A lower bound from overlapping impurity models for a 12-site piece of the triangular lattice in the Hubbard model

The sites, with one orbital each, lie on a triangular grid:

 1   2   3   4   5
   6   7   8   9
    10
  11  12

The 20 nearest-neighbour bonds are 1–2–3–4–5, 6–7–8–9, 10–11–12, 1–6, 2–6, 2–7, 3–7, 3–8, 4–8, 4–9, 5–9, 6–10, 7–10 and 10–12. The Hamiltonian is H = −t Σ hᵢⱼ + U Σ nᵢ↑nᵢ↓, where hᵢⱼ = Σσ (c†ᵢσ cⱼσ + h.c.) hops along a bond. Here t = 1 and U = 2, so energies are in units of t.

We bound E₀, the lowest energy of this finite lattice model with 12 electrons, by writing H as small impurity models plus free electrons.

Bounds are rounded outwards (lower ones down, upper ones up). Gaps and their percentages come from the printed numbers.

The one-electron levels are −3.757, −2.668, −1.845, −0.908, −0.064, 0.364, 0.860, 1, 1.333, 1.659, 1.905 and 2.121, so 12 free electrons close a shell below a gap of 0.496. The best determinant found, which breaks spin symmetry with |n↑ − n↓| up to 0.35, gives −11.614 and a Lanczos vector of spin 0 over 853,776 determinants gives E₀ ≤ −12.349. The difference, 0.735, serves as the correlation energy.

Let P be the spin-summed density matrix of free electrons at a temperature τ. For τ = 1, the best of seven tried for single sites, the chemical potential is 0.22 and the occupations, each rounded from its full value, are 1.96, 1.89, 1.78, 1.51, 1.14, 0.93, 0.69, 0.63, 0.50, 0.38, 0.31 and 0.26. In P, site i is tied to just one other orbital, its bath fᵢ ∝ Σ Pᵢⱼcⱼ over j ≠ i. Since 2n↑n↓ = (n − 1)² + (n − 1), we take from H, for each site, the two-orbital piece (nᵢ − 1)² − vΣσ(c†ᵢσfᵢσ + h.c.) + a(nᵢ − 1) + b(Σσ f†ᵢσfᵢσ − 1), with fᵢ normalized. What remains has no interaction, and the lowest energies of all the parts add up to a lower bound, although the fᵢ overlap. A piece's lowest energy is taken over all electron numbers. Below, fᵢ is row i of 100P, rounded and without its smallest entries, for the first of the equivalent sites; v, a and b are tuned; and the slack is the piece's mean in the symmetry-averaged trial state less its bound.

sites | fᵢ ∝ | v | a | b | energy ≥ | slack
1 | 36c₂ + 36c₆ − 8c₇ − 5c₃ − 5c₁₀ − 4c₈ + 2c₉ | 0.46 | −0.58 | −0.34 | −0.5569 | 0.072
2 | 36c₁ + 32c₃ + 30c₆ + 27c₇ − 7c₁₀ − 6c₈ − 4c₉ − 3c₄ − 2c₁₁ − 2c₁₂ | 0.57 | −0.35 | −0.52 | −0.7518 | 0.107
3 | 32c₂ + 31c₄ + 31c₈ + 30c₇ − 8c₆ − 8c₉ − 6c₅ − 6c₁₀ − 5c₁ | 0.59 | −0.48 | −0.51 | −0.7818 | 0.066
4 | 35c₅ + 33c₉ + 31c₃ + 30c₈ − 6c₇ − 3c₂ − 3c₆ − 2c₁₀ | 0.64 | −0.33 | −0.62 | −0.8886 | 0.112
5 | 37c₉ + 35c₄ − 7c₈ − 6c₃ − 4c₇ + 2c₆ | 0.41 | −0.53 | −0.29 | −0.4700 | 0.092
6 | 36c₁ + 33c₁₀ + 30c₂ + 30c₇ − 8c₃ − 5c₈ − 4c₁₁ − 4c₁₂ − 3c₄ + 2c₅ | 0.66 | −0.41 | −0.62 | −0.9190 | 0.073
7 | 32c₁₀ + 31c₈ + 30c₃ + 30c₆ + 27c₂ − 8c₁ − 6c₄ − 4c₅ − 4c₉ − 4c₁₁ − 4c₁₂ | 0.68 | −0.41 | −0.66 | −0.9596 | 0.093
8 | 32c₉ + 31c₃ + 31c₇ + 30c₄ − 7c₅ − 6c₂ − 5c₆ − 4c₁ − 2c₁₀ | 0.58 | −0.57 | −0.49 | −0.7703 | 0.081
9 | 37c₅ + 33c₄ + 32c₈ − 8c₃ − 4c₂ − 4c₇ + 2c₁ | 0.58 | −0.48 | −0.5 | −0.7633 | 0.093
10 | 36c₁₁ + 36c₁₂ + 33c₆ + 32c₇ − 7c₂ − 6c₃ − 5c₁ − 2c₄ − 2c₈ | 0.7 | −0.38 | −0.69 | −1.0028 | 0.076
11, 12 | 40c₁₂ + 36c₁₀ − 4c₆ − 4c₇ − 2c₂ | 0.52 | −0.35 | −0.45 | −0.6570 | 0.068

The 12 pieces add up to at least −9.1781. H's one-body matrix less theirs has eigenvalues e = −0.164, 0.561, 0.678, 0.767, 0.817, 0.825, 0.827, 0.830, 1.228, 1.429, 1.654 and 1.907, and the remainder is Σ e(n − 1) over those orbitals. With 12 electrons Σ e(n − 1) is at least −4.391, so E₀ ≥ −4.391 − 9.1781 = −13.5691. The 12 pieces' slacks add up to 1.001, which is 82% of the 1.2201 between this and the upper bound. The pieces take so much hopping that the gap at the Fermi level shrinks from 0.496 to almost nothing in the remainder.

With P unrounded, τ sets how far the baths reach. A piece can also be a bond with its baths (orthogonalized to it and each other), any one-body terms and tuned shares of U. Each bound is found and verified in about 0.3 s for sites and 2.4 s for bonds, and gaps are shares of the correlation energy.

τ | neighbours' share of Σ Pᵢⱼ², i ≠ j | E₀ ≥ from 12 sites | gap | E₀ ≥ from 20 bonds | gap
0.1 | 77% | −14.172 | 248% | −12.921 | 78%
0.2 | 82% | −13.991 | 223% | −12.971 | 85%
0.3 | 85% | −13.892 | 210% | −12.999 | 88%
0.5 | 90% | −13.644 | 176% | −13.004 | 89%
0.7 | 94% | −13.557 | 164% | −12.997 | 88%
1 | 97% | −13.532 | 161% | −13.000 | 89%
2 | 99.6% | −13.575 | 167% | −13.068 | 98%

Without baths, the bounds and gaps are −17.312 (675%) for sites, −16.352 (545%) for bonds and −14.241 (257%) for triples. At best, −12.921 ≤ E₀ ≤ −12.349. At other U, the best of those temperatures give:

U | best determinant | E₀ ≤ | τ | E₀ ≥ from sites | gap | τ | E₀ ≥ from bonds | gap
0.5 | −16.2066 | −16.2510 | 0.1 | −16.3958 | 326% | 0.1 | −16.3009 | 112%
1 | −14.665 | −14.845 | 0.1 | −15.382 | 298% | 0.1 | −15.006 | 89%
4 | −6.935 | −8.568 | 2 | −10.865 | 141% | 1 | −9.781 | 74%
8 | −3.490 | −4.751 | 2 | −7.719 | 235% | 2 | −6.152 | 111%